Moment bounds for a linear trimer of e_g ions with five electrons

The cluster has six orbitals and five electrons, with model parameters in eV:
- ions A, B and C: orbitals z² and x²−y² at ε = 0; U = 3, J = 0.7
Each atom has Σ εᵢnᵢ + U Σ nᵢ↑nᵢ↓, plus Kanamori's (U − 5J/2)nᵢnⱼ − 2J Sᵢ·Sⱼ + J(c†ᵢ↑c†ᵢ↓cⱼ↓cⱼ↑ + h.c.) for each pair of its orbitals. The hopping −t Σσ (c†ᵢσ cⱼσ + h.c.) has t = 0.2 for A(z²)–B(z²) and B(z²)–C(z²).

E(S) is this finite model's lowest energy with total spin S, measured from 1.8 eV, the rounded minimum without hopping. Do high-degree operators on single atoms or bilinears between atoms give the better lower bound?

Bounds are rounded outwards (lower ones down, upper ones up). Gaps and percentages come from the printed numbers, and those marked ≤ are rounded up.

Writing n(s) for n electrons with spin s, the interacting atoms have these lowest energies at and near their fillings:
- A, B and C: 0(0) at 0; 1(1/2) at 0; 2(0) at 2.3; 2(1) at 0.9; 3(1/2) at 5.5

Without hopping, a lowest state has 1(1/2) on A, 2(1) on B and 2(1) on C, at 0.9 + 0.9. With it, numerical eigenvectors give E(1/2) ≤ −0.27107, E(3/2) ≤ −0.27915 and E(5/2) ≤ −0.28284. For certified lower bounds we minimize ⟨H⟩ over symmetric moments that make ⟨X†Y⟩ positive semidefinite for X and Y in one list for the whole cluster, in a state annihilated by Σnᵢ − 5, by the total Sᶻ − S and S⁺, and by operators that lead to an impossible sector. The list always has 1, c, c† and the bilinears within each atom.

One route adds the bilinears between atoms, which gives the D, Q and G conditions. The other makes each interacting atom's density matrix positive, and adds the spin-½ parts of its cubic operators c†cc and quintic ones c†c†ccc, with adjoints, in which just one orbital, a hopping one, appears an odd number of times. For example, with A's orbitals numbered in order, the commutator of c₁↑ with that atom's energy is 3n₁↓c₁↑ + 0.9n₂↑c₁↑ + 1.6n₂↓c₁↑ − 0.7S⁻₂c₁↓ + 0.7c†₁↓c₂↓c₂↑. Spin dressing adds Sᶻc↑ + S⁻c↓, with an ion's spin and another atom's hopping electron.

constraints | moments for each S | seconds | E(1/2) ≥ | E(3/2) ≥ | E(5/2) ≥ | gap/|E(3/2)|
atomic density matrices | 78, 78, 78 | 0.2 | −0.566 | −0.566 | −0.28286 | 103%
those + cubic | 154, 154, 154 | 0.2 | −0.3447 | −0.3425 | −0.28286 | 23%
those + cubic + quintic | 326, 326, 326 | 0.6 | −0.3447 | −0.3424 | −0.28285 | 23%
DQG | 126, 126, 126 | 0.3 | −0.474 | −0.410 | −0.28285 | 47%
DQG + atomic density matrices | 136, 136, 136 | 0.4 | −0.3211 | −0.2819 | −0.28285 | 0.99%
both routes | 360, 360, 360 | 1.3 | −0.2982 | −0.27916 | −0.28285 | ≤0.01%
both + spin dressing | 474, 474, 474 | 1.9 | −0.2746 | −0.27916 | −0.28285 | ≤0.01%

For the quartet, which hopping takes down to −0.279 eV, DQG leaves 2.1 times the gap that the atomic route does. The trial states put the quartet 3.69 meV above the sextet, and the table proves at least 3.68 meV. These are some uncertified optimal moments for S = 3/2, each rounded on its own, where a hop is Σσ (c†c + h.c.).

mean of | first row | with cubic | DQG | last row | trial state, symmetrized
electrons in A(z²) | 1.000 | 0.704 | 0.801 | 0.741 | 0.741
electrons in A(x²−y²) | 0.750 | 1.000 | 0.880 | 1.000 | 1.000
electrons in B(z²) | 1.000 | 0.593 | 0.746 | 0.518 | 0.518
electrons in B(x²−y²) | 0.500 | 1.000 | 0.893 | 1.000 | 1.000
spin squared on A | 1.688 | 1.625 | 1.555 | 1.675 | 1.675
spin squared on B | 1.375 | 1.491 | 1.499 | 1.388 | 1.388
hop A(z²)–B(z²) | 1.414 | 0.877 | 0.483 | 0.735 | 0.735
spin product of A and B | −0.375 | −0.223 | −0.082 | 0.141 | 0.141

Scaling every hopping changes the comparison as follows, leaving out S = 5/2 (within 1 meV throughout).

S | factor | E(S) ≤ | with cubic | gap | DQG | gap
1/2 | 0.25 | −0.0629 | −0.0842 | 34% | −0.316 | 402%
1/2 | 0.5 | −0.1290 | −0.1697 | 32% | −0.356 | 176%
1/2 | 2 | −0.5915 | −0.709 | 20% | −0.784 | 33%
1/2 | 4 | −1.3605 | −1.482 | 8.9% | −1.549 | 14%
3/2 | 0.25 | −0.0670 | −0.0839 | 25% | −0.309 | 361%
3/2 | 0.5 | −0.1359 | −0.1691 | 24% | −0.333 | 145%
3/2 | 2 | −0.5887 | −0.701 | 19% | −0.6551 | 11%
3/2 | 4 | −1.3137 | −1.455 | 11% | −1.3352 | 1.6%